Anticommutation bounds for the Kitaev–Γ model on a 9-site fragment of the triangular lattice

With Pauli matrices X, Y, Z on 9 sites, H is the sum of
−XᵢXⱼ + YᵢZⱼ + ZᵢYⱼ on i–j = 1–3, 2–4, 6–8, 7–9
−YᵢYⱼ + XᵢZⱼ + ZᵢXⱼ on i–j = 1–2, 3–4, 5–7, 6–9
−ZᵢZⱼ + XᵢYⱼ + YᵢXⱼ on i–j = 2–3, 4–5, 6–7, 8–9
Bound its lowest eigenvalue E₀.

Bounds, including those on the stars' eigenvalues, are rounded outwards (lower ones down, upper ones up). Percentages come from the printed bounds.

The 36 terms alone give E₀ ≥ −36×1 = −36. If strings P anticommute in pairs, (Σ cP)² = Σ c². Split H into such groups, and add up their minima:
  −X₁X₃ − Y₁Y₂ + X₂Y₃ ≥ −√3
  Y₁Z₃ − Y₃Y₄ ≥ −√2
  Z₁Y₃ + X₁Z₂ + Y₂X₃ ≥ −√3
  −X₂X₄ + X₃Z₄ + Y₄X₅ ≥ −√3
  Y₂Z₄ + Z₁X₂ − Z₂Z₃ ≥ −√3
  Z₂Y₄ + Z₃X₄ − Z₄Z₅ ≥ −√3
  −X₆X₈ + Y₈X₉ ≥ −√2
  Y₆Z₈ + Z₆X₉ + X₆Y₇ ≥ −√3
  Z₆Y₈ − Y₆Y₉ − Z₈Z₉ ≥ −√3
  −X₇X₉ + X₆Z₉ + X₈Y₉ ≥ −√3
  Y₇Z₉ + Z₅X₇ − Z₆Z₇ ≥ −√3
  Z₇Y₉ − Y₅Y₇ + Y₆X₇ ≥ −√3
  X₅Z₇ + X₄Y₅ ≥ −√2
So E₀ ≥ −10×√3 − 3×√2 ≥ −21.564.

Halving some terms between two groups does better:
  −0.5X₁X₃ − 0.5Y₁Y₂ + 0.5X₂Y₃ ≥ −√0.75
  −0.5X₁X₃ + 0.5Z₁X₂ − 0.5Z₂Z₃ ≥ −√0.75
  0.5Y₁Z₃ + 0.5X₁Z₂ + 0.5X₂Y₃ ≥ −√0.75
  0.5Y₁Z₃ + 0.5Z₁X₂ + 0.5Y₂X₃ ≥ −√0.75
  0.5Z₁Y₃ − 0.5Y₁Y₂ − 0.5Z₂Z₃ ≥ −√0.75
  0.5Z₁Y₃ + 0.5X₁Z₂ + 0.5Y₂X₃ ≥ −√0.75
  −X₂X₄ − Y₃Y₄ − Z₄Z₅ ≥ −√3
  Y₂Z₄ + Z₃X₄ + Y₄X₅ ≥ −√3
  Z₂Y₄ + X₃Z₄ + X₄Y₅ ≥ −√3
  −0.5X₆X₈ − 0.5Y₆Y₉ + 0.5Y₈X₉ ≥ −√0.75
  −0.5X₆X₈ + 0.5Z₆X₉ − 0.5Z₈Z₉ ≥ −√0.75
  0.5Y₆Z₈ + 0.5X₆Z₉ + 0.5Y₈X₉ ≥ −√0.75
  0.5Y₆Z₈ + 0.5Z₆X₉ + 0.5X₈Y₉ ≥ −√0.75
  0.5Z₆Y₈ − 0.5Y₆Y₉ − 0.5Z₈Z₉ ≥ −√0.75
  0.5Z₆Y₈ + 0.5X₆Z₉ + 0.5X₈Y₉ ≥ −√0.75
  −X₇X₉ + X₅Z₇ + X₆Y₇ ≥ −√3
  Y₇Z₉ + Z₅X₇ − Z₆Z₇ ≥ −√3
  Z₇Y₉ − Y₅Y₇ + Y₆X₇ ≥ −√3
So E₀ ≥ −12×√0.75 − 6×√3 ≥ −20.785.

Or split H into stars, each with half of each of one site's bonds. Their lowest eigenvalues are at least −2.001 for {1,5,8} and −2.501 for {2,3,4,6,7,9}, so E₀ ≥ −21.009.

From above, take a stabilizer state with X₆X₈ = X₇X₉ = Z₂Z₃ = Z₄Z₅ = +1 and Y₆Z₈ = Y₇Z₉ = X₂Y₃ = X₄Y₅ = −1. Then Z₆Y₈ = X₆X₈·Y₆Z₈ = −1, Z₇Y₉ = X₇X₉·Y₇Z₉ = −1, Y₂X₃ = Z₂Z₃·X₂Y₃ = −1 and Y₄X₅ = Z₄Z₅·X₄Y₅ = −1. The other 24 terms average 0, as each anticommutes with one of these (X₁X₃ with Z₂Z₃, Y₁Z₃ with X₂Y₃, Z₁Y₃ with Z₂Z₃, X₂X₄ with Z₂Z₃, Y₂Z₄ with Z₂Z₃, Z₂Y₄ with X₂Y₃, Y₁Y₂ with Z₂Z₃, X₁Z₂ with X₂Y₃, …). So E₀ ≤ −12×1 = −12.

Diagonalization certifies −16.27748 ≤ E₀ ≤ −16.27747. Relative to that upper bound, the groups are 28% off, the stars 29% and the stabilizer state 26%. A moment bound minimizes ⟨H⟩ requiring only ⟨O†O⟩ ≥ 0, for O in the span of 1 and:
  the 27 single Paulis (324 moments after symmetry): E₀ ≥ −27.244, 67% off
  the 36 terms, knowing only which anticommute (Lovász): E₀ ≥ −20.785, 28% off
  the terms, with their true products (492 moments, 0.1 s): E₀ ≥ −18.103, 11% off
  + all strings on a site or bond (3807 moments, 11 s): E₀ ≥ −16.589, 1.9% off

Uncertified means of each type of term:
term | Lovász | last relaxation | a ground state
XX | 0.577 | 0.517 | 0.508
YZ | −0.577 | −0.488 | −0.483
ZY | −0.577 | −0.474 | −0.470
YY | 0.577 | 0.478 | 0.472
XZ | −0.577 | −0.443 | −0.436
ZX | −0.577 | −0.412 | −0.396
ZZ | 0.577 | 0.478 | 0.472
XY | −0.577 | −0.419 | −0.411
YX | −0.577 | −0.435 | −0.421